Stark shift of dimethylarsine at 8 kV/cm

Treat dimethylarsine (SMILES C[AsH]C) as a rigid rotor with principal axes a, b and c, ignoring nuclear spin. Its calculated dipole (B3LYP/def2-SVPD) is 0.93 D along the b axis and 0.18 D along the c axis. With no angular momentum about the field, a state is a function of the field's direction n = (x, y, z) in the frame (a, b, c). In GHz, with its rounded rotational constants, a coupling of 0.5034 per D·kV/cm and L = −i n×∇ on the unit sphere,

H = 10.6 L_x² + 6.3 L_y² + 4.33 L_z² − 3.75y − 0.72z.

Bound its lowest eigenvalue E, and how well 8 kV/cm orients the dipole. All claims are about this model, not about experiment.

Bounds, including derived ones and any figure marked "at least", are rounded outwards (lower ones down, upper ones up), and the field term's minimum is rounded down. Gaps and percentages come from the printed bounds.

The field term alone gives E ≥ −3.81850. To use the kinetic energy, take Barta's bound E ≥ min Hψ/ψ with ψ = exp(k·n). The linear part of this local energy is (14.93k_y − 3.75)y + (16.9k_z − 0.72)z, when k_x = 0, and the rest is −10.6(n×k)_x² − 6.3(n×k)_y² − 4.33(n×k)_z². Cancelling the linear part, with k ≈ (0, 0.251, 0.0426), proves E ≥ −0.688. The better choice k = (0, 0.23, 0.039) has

Hψ/ψ ≈ −0.3161y − 0.0609z − 0.2386x² − 0.0161y² + 0.1902yz − 0.5607z².

Add 0.581(x² + y² + z² − 1), which is zero, and complete the squares:

0.3424x² + 0.5649(y + 0.1683z − 0.2798)² + 0.004255(z − 0.9039)² − 0.6287.

Done in exact fractions, this gives E ≥ −0.629.

From above, k = (0, 0.247, 0.042) has |⟨n⟩| = coth 2|k| − 1/(2|k|) = 0.1642995, with |k| = 0.2505454, and energy (0.1642995/0.2505454)(7.465·0.247² + 8.45·0.042² − 3.75·0.247 − 0.72·0.042). Hence E ≤ −0.31880.

For a convergent ladder, keep the spherical harmonics up to J, and within the rest replace the field term by its minimum, about −3.81850. That lowers H and leaves only shell J + 1 coupled; higher shells lie above 4.33(J + 2)(J + 3) − 3.81850. At J = 0 the coupled levels solve E = −3.75²/[3(11.112 − E)] − 0.72²/[3(13.082 − E)], the rest of shell 1 lies at 6.812, and the bound is the least of all these.

J | lower | Ritz (upper) | gap/|E| | time
0 | −0.42 | 0 | 132% | 5 ms
1 | −0.3196 | −0.3174 | 0.69% | 7 ms
2 | −0.3193407 | −0.3193382 | 0.00078% | 7 ms
3 | −0.31934055 | −0.31934054 | 3.1×10⁻⁶% | 6 ms

So the exponentials miss E by 97% from below and 0.17% from above, and the ladder passes them at J = 0 and J = 2. Second-order perturbation theory, −(3.75²/14.93 + 0.72²/16.9)/3 = −0.32419, is too low by at least 0.0048. Harmonic libration about the field, with quanta 5.797 and 8.997, gives half their sum less 3.81850, or 3.5785, too high by at least 3.8. Taken alone, the dipole along b gives [−0.30940, −0.30939] and the dipole along c gives [−0.010221, −0.010220]; their sum is too low by at least 0.00026.

E is concave in the field, and its slope against the relative field is −√(3.75² + 0.72²)⟨cos⟩, for the angle between dipole and field. At 7.92 and 8.08 kV/cm it is at least −0.313078 and −0.325664, against at most −0.31934 midway. So (−0.313078 + 0.31934)/0.01 ≤ √(3.75² + 0.72²)⟨cos⟩ ≤ (−0.31934 + 0.325664)/0.01, and for dimethylarsine ⟨cos⟩ lies in [0.1639, 0.1657]. The last Ritz state has ⟨n⟩ = (0, 0.163, 0.028), uncertified, for a dipole along (0, 0.982, 0.189). The next eigenvalue of this H, 10.63 above E without a field, lies in [10.50759, 10.50760] by the last row's matrices, which is 10.8269 to 10.8270 above it.

Gaps and ratios use the printed bounds unless stated. Intermediate decimals and uncertified values are each rounded from full precision, but the libration estimate uses the printed ones. The comparisons with E use the table's best bounds, which are tighter than the worked exponentials'.